Which of these steps are valid? Checking proposed lower bounds for the ²P energy of V¹⁸⁺

In V¹⁸⁺, N = 5 electrons move around a fixed nucleus of charge Z = 23. In atomic units their nonrelativistic Hamiltonian is H = Σ h_i + Σ 1/r_ij, with h = −½∇² − Z/r and the second sum over the 10 pairs. We bound E, the lowest energy with total spin S = 1/2, orbital angular momentum L = 1 and even parity, in the continuum and not just in a basis set. H conserves those and the z components of S and L, so we fix them all. States and levels of H always mean those of this sector. Working is shown rounded, but the final bounds have been verified in interval arithmetic from the exact integrals. Bounds on E are rounded outwards, and other bounds may be too. Some working uses unrounded values, so its last digits may not match, and a number printed as zero may only be small.

Shells and pairs
The levels of h are −Z²/2n², which is −264.5 for the K shell (1s) and −66.125 for the L shell (2s and 2p). Call everything orthogonal to them external, or X. There h ≥ −Z²/18 = −29.4. The lowest occupation of the shells is K²L³, with a one-electron energy of −(11/8)Z² = −727.375. Its only ²P term comes from the configuration 1s² 2s 2p². Call it Φ. Here are the hydrogenic pair states, with the mean number of pairs that Φ has in each.
pair | number | ⟨r₁₂⟩ | ⟨1/r₁₂⟩
1s² ¹S | 1 | 0.09511 | 14.38
1s2s ¹S | 1/2 | 0.2683 | 5.332
1s2s ³S | 3/2 | 0.2722 | 4.322
1s2p ¹P° | 1 | 0.2221 | 5.977
1s2p ³P° | 3 | 0.2340 | 5.192
2s² ¹S | 0 | 0.3680 | 3.459
2s2p ¹P° | 3/2 | 0.2925 | 4.402
2s2p ³P° | 1/2 | 0.3872 | 3.055
2p² ¹S | 0 | 0.2970 | 4.986
2p² ³P | 1 | 0.3139 | 3.773
2p² ¹D | 0 | 0.3071 | 4.259
The pairs 2s² ¹S and 2p² ¹S have the same symmetry. The element between them is 0.08207 for r₁₂.

The upper bound
Summed over the pairs, the repulsion is 14.38 + (1/2)·5.332 + (3/2)·4.322 + 5.977 + 3·5.192 + (3/2)·4.402 + (1/2)·3.055 + 3.773 = 57.0, so the hydrogenic state has the energy −670.4. With Z − q in place of Z in its orbitals, it has −(11/8)(Z² − q²) + 2.477(Z − q). That is least at q = 0.901, and gives E ≤ −671.5. Hydrogenic orbitals with the separate charges 22.6 for 1s, 21.5 for 2s and 20.8 for 2p, made orthogonal in order of n, give E ≤ −672.2.

A valid lower bound to start from
Bazley's inequality says that 1/r₁₂ ≥ Π(Π r₁₂ Π)⁻¹Π for any projector Π on pair states. For each pair we may choose Π according to where the other electrons are, since that commutes with everything that acts on the pair. Take Π to project on the KK, KL or LL pair states, whichever makes the number of K electrons 2. The resulting Hamiltonian conserves the occupation of the shells. With two K electrons, each pair within the K and L shells keeps a repulsion of 1/⟨r₁₂⟩. The exception is 2s² ¹S with 2p² ¹S, whose 2 × 2 matrix has to be inverted. That gives them 2.896 and 3.588, with −0.8000 between them. All other pairs keep nothing.

Φ keeps a repulsion of 10.51 + (1/2)·3.727 + (3/2)·3.673 + 4.502 + 3·4.274 + (3/2)·3.419 + (1/2)·2.582 + 3.186 = 44.8, which gives an energy of −682.6. Each other occupation that occurs in the sector has a floor under its energy.
occupation | one-electron energy ≥ | lowest term | repulsion kept | floor
K²L²X | −690.6 | 1s² 2s² with 1s² 2p² ¹S | 28.0 | −662.7
K²LX² | −653.9 | 1s² 2s ²S | 17.9 | −636.0
Of the remaining occupations that symmetry doesn't rule out, K²X³ has the lowest floor, −606.7.
So −682.6 ≤ E ≤ −672.2. Here, as exercises, are some proposals for other steps that a proof might take. We set them knowing the answers, and any of them may be wrong on purpose. An operator inequality has to hold in every state, so one test function can refute it, but only an argument can confirm it.

Proposal 1
Keep part of the repulsion in all the other pair states too. With ψ = 1s2p ³P°, V = 1/r₁₂ and Q = 1 − |ψ⟩⟨ψ|, use V ≥ 3.99|ψ⟩⟨ψ| + 0.2QVQ.
Check: Bazley's loss Δ = 5.192 − 1/0.2340 = 0.918 is a Schur complement: it is what the coupling QVψ costs when all of QVQ is there to resist it. With only 0.8 of QVQ left, the cost is Δ/0.8 = 1.15, and it is reached by f = [1 + c(r₁₂ − ⟨r₁₂⟩)]ψ with c = 1/(0.8⟨r₁₂⟩) = 5.34. So ψ can keep up to 4.045, and the step is valid.

Proposal 2
Carry our bound over to the same term of Sc¹⁶⁺ by scaling, which gives −682.6·(21/23)² = −569.1.
Check: With lengths in units of 1/Z, H/Z² is a fixed one-electron operator plus 1/Z times the repulsion. So E/Z² can only fall as Z rises, and a lower bound on it carries over to smaller charges only. A trial state for Sc¹⁶⁺, with the charges 20.6 for 1s, 19.5 for 2s and 18.8 for 2p, made orthogonal in order of n, has the energy −556.2. So the step is valid, and leaves a window of 12.8.

Proposal 3
Use the screened 2p orbitals of charge 20.8, with projector p, in place of the hydrogenic ones. For l = 1, bound the one-electron operator by h ≥ −66.13p − 48(1 − p).
Check: In the screened orbital itself ⟨h⟩ = −65.52, so no harm shows there. But h couples it to other orbitals. Its squared overlap with the true 2p is [4·20.8·23/43.8²]⁵ = 0.9874. In the true orbital the left side is −66.12, and the right side is −66.13·0.9874 − 48·0.0126 = −65.90. So the step is false. To find a valid coefficient, note that h + 48 has one negative level with l = 1, and that the next level of h is −29.39. So the mean of its inverse in the screened orbital is at most G = −0.9874/18.12 + 0.0126/18.61 = −0.05381. Since that is negative, h + 48 ≥ p/G. Any coefficient of p up to −48 + 1/G = −66.59 is therefore valid.

Proposal 4
Use Onsager's inequality, Σ 1/r_ij ≥ Σ (w∗σ)(r_i) − ½∫σ(w∗σ) − Nw(0)/2 for any charge σ, with w(r) = 1/r for r > 0.088, and (2 − r/0.088)/0.088 within.
Check: This w is at most 1/r. The argument also needs the w-energy of the electrons minus σ to be nonnegative, so the Fourier transform of w must be nonnegative. This w is the energy of two charged spheres of radius 0.044, with the transform (4π/k²)(sin u/u)², where u = 0.044k. So the step is valid. Its last term costs 5·22.7/2 = 56.8, where the whole repulsion of Φ is 57.0.

Proposal 5
For ψ = 2s2p ³P°, start from Bazley's inequality for a higher power, 1/r₁₂³ ≥ |ψ⟩⟨ψ|/⟨r₁₂³⟩, and take the cube root of both sides.
Check: The two sides don't commute, but powers between 0 and 1 preserve inequalities between positive operators all the same (Löwner and Heinz). So the step is valid. With ⟨r₁₂³⟩ = 0.0829 it keeps 2.29, against 1/⟨r₁₂⟩ = 2.58.

Proposal 6
Pay for the singularity with Hardy's inequality. For singlet pairs such as 1s2s ¹S, use −½∇₁² − ½∇₂² ≥ 0.25/r₁₂².
Check: The pair's kinetic energy is that of its centre of mass, which can be as small as we like, plus −∇² in the relative position. A singlet's relative motion has even angular momentum, at least l = 0. Writing its radial function as y(log r)/√r turns ⟨−∇² − c/r²⟩ into ∫[y′² + ((l + ½)² − c)y²], and y can vary as slowly as we like. So the limit is c = 0.25, and the step is valid. That pair state alone wouldn't have told us, as its two sides are 330.625 and 18.1.